Two qubits with antisymmetric exchange, and one mode with transverse coupling

With Pauli matrices X, Y, Z and an untruncated oscillator a, in units of a's quantum,
H = 0.25Z₁ + 0.5Z₂ − 0.5(X₁Z₂ − Z₁X₂) + a†a + 0.5(X₁ + X₂)(a + a†).
Bound the ground energy E from below, by sums of squares and by constraints on the ground state's moments.

Bounds are rounded outwards (lower ones down, upper ones up). Gaps and percentages come from the printed numbers, unless stated otherwise.

H is real. A Ritz state with up to 10 quanta gives E ≤ −1.60838537, which is S ≈ 0.342 below the uncoupled level at −1.266. Dropping the square A†A with A = 0.5(X₁ + X₂) + a leaves −0.5 + 0.25Z₁ + 0.5Z₂ − 0.5(X₁X₂ + X₁Z₂ − Z₁X₂), so E ≥ −1.8613, a gap of 0.74 S.

Any other squares A†A may be dropped too, if what remains acts on the qubits alone. Letting A combine a, a† and qubit operators of the same symmetry gives −1.6297, closing 92% of that gap. Further terms in A, the best pair first, with the runners-up in brackets:
X₁X₂a and X₁X₂a†: −1.6131, 98% closed (in their place, the pair with Z₁X₂a would reach about −1.6179 and that with Z₁a −1.6181).
X₁a and X₁a†: −1.6106, 99% closed (in their place, the pair with X₂a would reach about −1.6106 and that with iY₁a −1.6108).
Z₁Z₂a and Z₁Z₂a†: −1.6097, 99% closed (in their place, the pair with iZ₁Y₂a would reach about −1.6098 and that with iY₁Z₂a −1.6099).
iY₁X₂a and iY₁X₂a†: −1.60881, 99.8% closed (in their place, the pair with iY₁a would reach about −1.60882 and that with Z₁a −1.60900).

Pruned and rounded, such a certificate is H = R + Σ Qᵢⱼvᵢ†vⱼ, with Q positive semidefinite and given by its lower triangle:
v = (1, X₁, iY₁, iY₂, X₁X₂, iX₁Y₂, Z₁X₂, X₁a, X₁a†),
Q = [0.254; −0.005, 0.017; 0.01, −0.032, 0.07; 0.092, 0.041, −0.086, 0.153; 0.232, 0.064, −0.135, 0.273, 0.519; −0.051, −0.023, 0.048, −0.084, −0.152, 0.049; 0.08, 0.035, −0.075, 0.131, 0.237, −0.073, 0.116; 0.471, −0.033, 0.069, 0.103, 0.325, −0.057, 0.09, 0.922; 0.029, 0.033, −0.069, 0.103, 0.175, −0.057, 0.09, 0, 0.078].
Expanding reproduces H's terms with oscillators, here up to adjoints:
X₁a: 0.471 + 0.029 = 0.5
X₂a: 0.325 + 0.175 = 0.5
a†a: 0.922 + 0.078 = 1
a: −0.033 + 0.033 = 0
Z₁a: −0.069 + 0.069 = 0
iY₂a: 0.057 − 0.057 = 0
iX₁Y₂a: −0.103 + 0.103 = 0
iY₁X₂a: 0.09 − 0.09 = 0
What remains is R = −1.256 + 0.178X₁ + 0.186Z₁ − 0.128X₂ + 0.196Z₂ − 0.314X₁X₂ + 0.046X₁Z₂ + 0.172Y₁Y₂ + 0.07Z₁X₂ + 0.262Z₁Z₂, whose lowest eigenvalue gives E ≥ −1.676. This short version closes 73% of the first gap.

Allowing every A that is linear in the oscillator is the same as minimizing ⟨H⟩ over moments of degree 2 with all ⟨A†A⟩ ≥ 0, and gives −1.60867. An eigenstate also has ⟨[H, O]⟩ = 0, which that optimum violates. Of the most violated cases, these four gain most, with shares from unrounded bounds:
[H, Z₂a] = −0.5iY₂ − 0.5X₁Z₂ − Z₂a − iZ₁Y₂a − i(Y₂a² + Y₂a†a) has the mean −0.0028. Imposed alone, it closes 1.4% of what is left.
[H, X₂a²] = −a − X₁X₂a − 2X₂a² + iY₂a² − iX₁Y₂a² has the mean 0.0054. Imposed alone, it closes 1.1% of what is left.
[H, X₁a] = −0.5 − 0.5X₁X₂ − X₁a + 0.5iY₁a + iY₁X₂a has the mean 0.0018. Imposed alone, it closes under 1% of what is left.
[H, Z₁a] = −0.5iY₁ − 0.5Z₁X₂ − Z₁a + iY₁Z₂a − i(Y₁a² + Y₁a†a) has the mean −0.0023. Imposed alone, it closes under 1% of what is left.
A ground state has ⟨O†[H, O]⟩ ≥ 0 as well, since O cannot lower its energy. One case limits the fourth moment:
O = a²: ⟨X₁a†²a + X₂a†²a + 2a†²a²⟩ ≤ 0.

In the table O runs over the products whose commutator fits the degree, and ⟨Oᵢ†[H, Oⱼ]⟩ is a positive matrix.
constraints | moments | lower bound | gap/S | time
degree 2: squares | 51 | −1.60867 | 8.3e-4 | 10 ms
and [H, O] | 51 | −1.608440 | 1.6e-4 | 10 ms
and O†[H, O] | 51 | −1.608396 | 3.1e-5 | 30 ms
degree 4: squares alone | 125 | −1.60867 | 8.3e-4 | 40 ms
and O†[H, O] for O = a² | 125 | −1.608417 | 9.2e-5 | 30 ms
and [H, O] | 125 | −1.6083885 | 9.2e-6 | 40 ms
and O†[H, O] | 125 | −1.60838559* | 6.4e-7 | 0.2 s
*Proved, but the solver was too inaccurate to tell whether these constraints give more.
Squares of degree 4 alone gain nothing, as their quartic terms cannot cancel. The solver's residuals are bounded with the ground state's ‖aᵏψ‖ ≤ 1, which follows from taking those powers for O. Maximizing ⟨H⟩ under the last row's constraints gives E ≤ −1.6083852 with no trial state.

With ⟨H⟩ held below the Ritz bound, the sixth row encloses these moments of the equal mixture of ground states:
moment | first row's optimum (uncertified) | proved
⟨Z₁⟩ | −0.181 | [−0.1815, −0.1812]
⟨Z₂⟩ | −0.676 | [−0.6766, −0.6764]
⟨X₁Z₂⟩ | 0.779 | [0.7789, 0.7791]
⟨Z₁X₂⟩ | −0.468 | [−0.4684, −0.4682]
⟨X₁a⟩ | −0.567 | [−0.5654, −0.5652]
⟨X₂a⟩ | −0.431 | [−0.4300, −0.4298]
⟨a²⟩ | 0.499 | [0.4975, 0.4977]
⟨a†a⟩ | 0.396 | [0.3940, 0.3942]